A bulk donor with Rashba coupling, in a Zeeman field

In effective atomic units, H = ½p² + 1.5(σ_xp_y − σ_yp_x) − σ_z − 1/r, with Pauli matrices σ. Enclose E, the lowest level with J_z = L_z + σ_z/2 = 1/2 and even parity in z, in the 3D continuum.

Bounds, including intermediate ones, are rounded outwards (lower ones down, upper ones up), and each ε up to which W ≥ 0 is proved is rounded down. Gaps and percentages come from the printed numbers.

Without the attraction, H₀ has the lowest band ½p² − √((1.5p_y)² + (1.5p_x)² + 1²). At its minimum the spin makes an angle with the field whose cosine is 4/9, and the energy is E₀ = −1.5²/2 − 1²/4.5 = −97/72.

Absorbing the coupling into a matrix gauge field costs at most (2.25 + 2.25)/2, so the diamagnetic inequality gives E ≥ −0.5 − 2.25 − 1 = −3.75. Giving 0.2p² to the attraction puts its lowest level in this sector, n = 1, at −0.5/0.4. Then the band of H₀ − 0.2p² starts at −1.5²/1.2 − 0.6·1²/4.5 = −241/120. Together, E ≥ −3.2584. From above, the trial function e^(−λr) with nℓ, m, spin = 1s, 0, ↑ has ⟨H⟩ = 0.5λ² − λ − 1, and λ = 1 gives E ≤ −1.5.

To prove E ≥ ε, show that H − ε has no negative eigenvalue. For a share t of the kinetic energy, write H − ε = [t(p² + λ²)/2 − 1/r] + W. The bracket is diagonal in the Sturmians, which are Coulomb functions with the common exponent λ and ⟨1/r⟩ = 1. Its entries are tλn − 1, with n = radial nodes + ℓ + 1, so only the first few are negative. If W ≥ 0, then W ≥ WP(PWP)⁻¹PW for any projector P (Aronszajn), and with P on a few Sturmians that leaves a finite matrix. For one function φ, with w = ⟨s, Wφ⟩ on each Sturmian s, the determinant changes sign, so that one negative eigenvalue is lifted, if ⟨φ, Wφ⟩ + Σw²/(tλn − 1) < 0. Sturmians left out of a table have w = 0.

Take t = 0.35, λ = 2.2 and ε = −2.73. Then the band of H₀ − 0.175p² starts at −1.5²/1.3 − 0.65·1²/4.5 ≥ −1.87522. That is at least ε + tλ²/2 = −1.883, so W ≥ 0. For the single Sturmian φ with nℓ, m, spin = 1s, 0, ↑,
  Wφ = [1.43/r + 0.31 + 1.5(σ_xp_y − σ_yp_x) − σ_z]φ.
The table has each operator's element between s and φ at λ = 1. By scaling, w is their sum with the weights 0.31/2.2 ≈ 0.14091, 1.5 and −1/2.2 ≈ −0.45455, plus 1.43 for s = φ.
s (nℓ, m, spin) | overlap | σ_xp_y − σ_yp_x | σ_z | w | tλn − 1 | w²/(tλn − 1)
1s, 0, ↑ | 1 | 0 | 1 | 1.1164 | −0.23 | −5.4189
2s, 0, ↑ | −√2/2 | 0 | −√2/2 | 0.22178 | 0.54 | 0.091086
2p, 1, ↓ | 0 | −1 | 0 | −1.5000 | 0.54 | 4.1667
The last column and ⟨φ, Wφ⟩ = 1.1164 add up to −0.045 < 0. That lifts the bracket's only negative entry, so E ≥ −2.73.

A mixture φ = Σ c·s does better, at t = 0.32, λ = 1.8 and ε = −2.371. Then the band of H₀ − 0.16p² starts at −1.5²/1.36 − 0.68·1²/4.5 ≥ −1.80553. That covers ε + tλ²/2 = −1.8526. With ⟨X⟩ for ⟨s, Xφ⟩ at λ = 1.8,
  w = ⟨s, Wφ⟩ = 1.224·n·c + 0.751⟨1⟩ + 1.5⟨σ_xp_y − σ_yp_x⟩ − ⟨σ_z⟩.
s (nℓ, m, spin) | c | ⟨1⟩ | ⟨σ_xp_y − σ_yp_x⟩ | ⟨σ_z⟩ | w | tλn − 1 | w²/(tλn − 1)
1s, 0, ↑ | 20 | 11.111 | −7.0000 | 11.111 | 11.213 | −0.424 | −296.54
2s, 0, ↑ | 0 | −7.17633 | −1.41421 | −7.17633 | −0.33441 | 0.152 | 0.736
2p, 1, ↓ | 7 | 7.22222 | −21.3938 | −7.22222 | −2.3086 | 0.152 | 35.063
3s, 0, ↑ | −1 | −1.66667 | 4.04145 | −1.66667 | 2.8052 | 0.728 | 10.809
3p, 1, ↓ | 1 | −2.22222 | 0 | 2.22222 | −0.21911 | 0.728 | 0.0659
3d, 0, ↑ | 1 | 1.6667 | −5.7155 | 1.6667 | −5.3163 | 0.728 | 38.823
4s, 0, ↑ | 0 | 0.96225 | 1.0000 | 0.96225 | 1.2604 | 1.304 | 1.22
4p, 1, ↓ | 0 | −0.87841 | 2.0839 | 0.87841 | 1.5878 | 1.304 | 1.93
4d, 0, ↑ | 0 | −0.68041 | −1.0000 | −0.68041 | −1.3306 | 1.304 | 1.36
4f, 1, ↓ | 0 | 0 | −1.8974 | 0 | −2.8461 | 1.304 | 6.2119
Here Σ cw = 199.8 and the last column sums to −200.3. Their total is negative, so E ≥ −2.371.

Now P takes all Sturmians with n ≤ N. The upper bound is Rayleigh–Ritz's in the same shells, with its own λ, and both are checked in interval arithmetic.
N | functions | λ | t | lower | upper | gap/binding | seconds, given λ
1 | 1 | 2.3 | 0.34 | −2.76 | −1.50 | 1.3 | 0.009
2 | 3 | 2 | 0.31 | −2.405 | −2.16 | 0.25 | 0.009
3 | 6 | 2.2 | 0.267 | −2.347 | −2.267 | 0.083 | 0.01
5 | 15 | 2.2 | 0.26 | −2.3140 | −2.3093 | 0.0049 | 0.01
7 | 28 | 2.2 | 0.259 | −2.312225 | −2.31202 | 2.1e-4 | 0.01
10 | 55 | 2.2 | 0.259 | −2.31215343 | −2.31215198 | 1.5e-6 | 0.02
14 | 105 | 2.2 | 0.25 | −2.3121529040 | −2.3121529014 | 2.7e-9 | 0.02
λ and t are only roughly tuned in each row, so a row can do worse than an earlier bound. The binding energy obeys 0.9649306791 ≤ E₀ − E ≤ 0.9649306818, and relative gaps use its lower end. The earlier lower bounds fall short of the best upper one by 149% (diamagnetic inequality), 98.1% (shared kinetic energy), 43% (one-function projection) and 6.1% (mixture).

Perturbation theory from −1/2 adds −1 at first order, and −2.25 (ℓ = 1) at second order. Its total, −3.75, is below the best lower bound by 149% of the binding energy.

Keeping only the lowest angular momenta, at N = 7 and the same λ, with t searched afresh:
max ℓ | its weight in ψ at N = 14 (uncertified) | lower | upper
0 | 0.6980 | −2.73 | −1.49
1 | 0.2229 | −2.401 | −2.19
2 | 0.0650 | −2.342 | −2.280
3 | 0.0103 | −2.3165 | −2.3062
4 | 0.0032 | −2.3135 | −2.3106

At N = 7 and λ = 2.2, a small t leaves more Sturmians with tλn < 1, and a large t makes W ≥ 0 fail sooner:
t | 1/(tλ) | W ≥ 0 is proved up to ε = | lower
0.03 | 15.2 | −1.4480 | none found
0.06 | 7.58 | −1.5509 | −2.47
0.1 | 4.55 | −1.6920 | −2.3135
0.259 | 1.76 | −2.3097 | −2.312225
0.51 | 0.891 | −3.6391 | −3.64

The best Ritz function's moments (uncertified), with the first trial's in brackets, are ⟨1/r⟩ ≈ 1.51 (1.00), ⟨r⟩ ≈ 0.945 (1.50), ⟨σ_xp_y − σ_yp_x⟩ ≈ −1.36 (0) and ⟨σ_z⟩ ≈ 0.533 (1.00).

Other levels, bounded the same way:
sector | level | lower | upper | level − E ≥ | ≤
J_z = −1/2, even in z | 1 | −2.04299 | −2.04298 | 0.26916 | 0.26918
J_z = 3/2, even in z | 1 | −1.81830 | −1.81829 | 0.49385 | 0.49387
J_z = −3/2, even in z | 1 | −1.74393 | −1.74392 | 0.56822 | 0.56824

Varying the Zeeman field:
Zeeman field | E₀ | binding at least | at most
0 | −1.125 | 0.84027 | 0.84028
0.5 | −85/72 | 0.90904 | 0.90905
1 | −97/72 | 0.96493 | 0.96494
2 | −145/72 | 0.96484 | 0.96487
4 | −4 | 0.72939 | 0.72940
So the binding energy isn't monotonic in it.